A spin-5 Bose gas with collision energies 4, 1, 0, 8, 2, 6: bounds for all particle numbers

N bosons of spin f = 5 share one spatial mode, so each has 11 states. With n_F the number of pairs of total spin F = 0, 2, 4, 6, 8, 10,
H = 4 n₀ + n₂ + 8 n₆ + 2 n₈ + 6 n₁₀.
Bound the ground-state energy E_N for every N, and the energy per pair e = lim 2E_N/N².

Bounds are rounded outwards (lower ones down, upper ones up), and the certificate's constant and x_F terms down. Gaps and percentages come from the printed numbers, and pair fractions are rounded to sum to 1.

The energy per pair is linear in the fractions x_F of pairs with each F, and any condensate bounds it from above. In one Zeeman state the x_F are squared Clebsch–Gordan coefficients, and the energies are about 6 for |5⟩, 4.105 for |4⟩, 5.648 for |3⟩, 4.075 for |2⟩, 3.844 for |1⟩ and 4.044 for |0⟩. The lowest has x = (0, 25/143, 20/143, 28/187, 504/2717, 1470/4199). Among all superpositions of two Zeeman states, the following have the two lowest interior minima. The state √p |4⟩ + √(1 − p) |−1⟩ has at most (78/19) p² + 3.8442 (1 − p)² + 2.8514 p(1 − p), which is at most 2.697 at p = 0.474. The state √p |3⟩ + √(1 − p) |−2⟩ has at most (9122/1615) p² + 4.0747 (1 − p)² + 3.2690 p(1 − p), which is at most 3.153 at p = 0.378. Varying all 11 amplitudes gives e ≤ 2.643, with x ≈ (0, 0.0573, 0.2511, 0.0522, 0.4173, 0.2221).

For k = 1, …, 10, the rank-k multipole's square, N + 2 Σ R_k(F) n_F with the 6j symbol R_k(F) = 11{5 5 F; 5 5 k}, isn't negative. So G_k = Σ R_k(F) x_F ≥ −1/(N − 1), which tends to 0. Minimizing over the x_F under such conditions bounds e from below. Start from e ≥ 0 at x₄ = 1, and each time impose the violated one that gains most. Bounds come from the unrounded minima.
1. G₁ = (−30 x₀ − 27 x₂ − 20 x₄ − 9 x₆ + 6 x₈ + 25 x₁₀)/30 is −2/3 there. Imposing G₁ ≥ 0 gives e ≥ 1.538, at x₄ = 3/13 and x₈ = 10/13. In its place, G₄ (which was −0.46) would give 0.748 and G₇ (which was −0.41) would give 0.446.
2. G₂ = (390 x₀ + 277 x₂ + 60 x₄ − 149 x₆ − 174 x₈ + 225 x₁₀)/390 is −4/13 there. Imposing G₂ ≥ 0 gives e ≥ 2.072, at x₄ = 5/13, x₈ = 100/247 and x₁₀ = 4/19. In its place, G₃ (which was −0.19) would give 1.970.
3. G₄ = (234 x₀ + 36 x₂ − 107 x₄ + 36 x₆ + 36 x₈ + 36 x₁₀)/234 is −0.0812 there. Imposing G₄ ≥ 0 gives e ≥ 2.150, at x₂ ≈ 0.090, x₄ ≈ 0.252, x₈ ≈ 0.472 and x₁₀ ≈ 0.186. In its place, G₇ (which was −0.090) would give 2.135.
4. G₃ = (−2730 x₀ − 1232 x₂ + 805 x₄ + 1036 x₆ − 924 x₈ + 900 x₁₀)/2730 is −0.065 there. Imposing G₃ ≥ 0 gives e ≥ 2.448, at x₀ ≈ 0.058, x₄ ≈ 0.332, x₈ ≈ 0.361 and x₁₀ ≈ 0.249.
5. G₇ = (−6630 x₀ + 3366 x₂ − 2720 x₄ + 2439 x₆ + 1089 x₈ + 25 x₁₀)/6630 is −0.134 there. Imposing G₇ ≥ 0 gives e ≥ 2.507, at x₀ ≈ 0.009, x₂ ≈ 0.129, x₄ ≈ 0.264, x₈ ≈ 0.311 and x₁₀ ≈ 0.287.
All 10 now hold. As Σ x_F = 1,
4 x₀ + x₂ + 8 x₆ + 2 x₈ + 6 x₁₀ ≥ 2.5072 + 0.467 G₁ + 8.05 G₄ + 5.65 G₃ + 0.441 G₇ + 2.0881 x₆,
so for every N, 2.5072 N(N − 1) − 14.608 N ≤ 2E_N ≤ 2.643 N(N − 1). This certificate is rounded.

Unrounded, the best condensate has, for k ≤ 8, G₁ ≈ 0.034, G₂ ≈ 0.0014, G₃ ≈ 2.9×10⁻⁶, G₄ ≈ 0.00038, G₅ ≈ 0.24, G₆ ≈ 0.16, G₇ ≈ 0.015, G₈ ≈ 0.051. With its energy rounded up to 2.643, the excess of 0.1358 over 2.5072 comes from the certificate's terms (multiplier times value in the unrounded state), led by 2.0881·0.0522 for x₆ (80%), 0.467·0.0339 for G₁ (12%), 0.441·0.0146 for G₇ (5%) and 8.05·0.000385 for G₄ (2%). The other 1% is rounding.

Any q of the bosons have at least the q-particle ground energy, so that energy per pair also bounds e. It can be taken for the plain H, or after subtracting the best multiples of the G_k.
q | levels | e ≥, plain | e ≥, with G_k | gap | time
2 | 6 | 0.000 | 2.507 | 9.1% | 2 ms
3 | 18 | 0.859 | 2.507 | 9.1% | 0.1 s
4 | 55 | 1.573 | 2.508 | 9.0% | 0.4 s
6 | 338 | 1.797 | 2.530 | 7.6% | 1 s
Gaps are shares of 91/22 − 2.643, the gain over the mean pair energy. So 2.530 ≤ e ≤ 2.643, with the lower bound from the row q = 6, whose own certificate isn't printed. With the energy capped at that upper bound, the linear program proves that the optimal condensate has x₀ ≤ 0.019 and a spin per boson, √(30 G₁), of at most 1.92.

At finite N, the bounds on E_N are:
N | ≥ (same certificate) | ≥ (linear program at this N) | ≤ (diagonalization) | ≤ (condensate)
5 | −11.5 | 9.6 | 17.5 | 26.5
6 | −6.3 | 16.1 | 27.0 | 39.7
8 | 11.7 | 37.0 | 58.7 | 74.1
9 | 24.5 | 51.0 | 78.4 | 95.2
12 | 77.8 | 105.7 | 151.5 | 174.5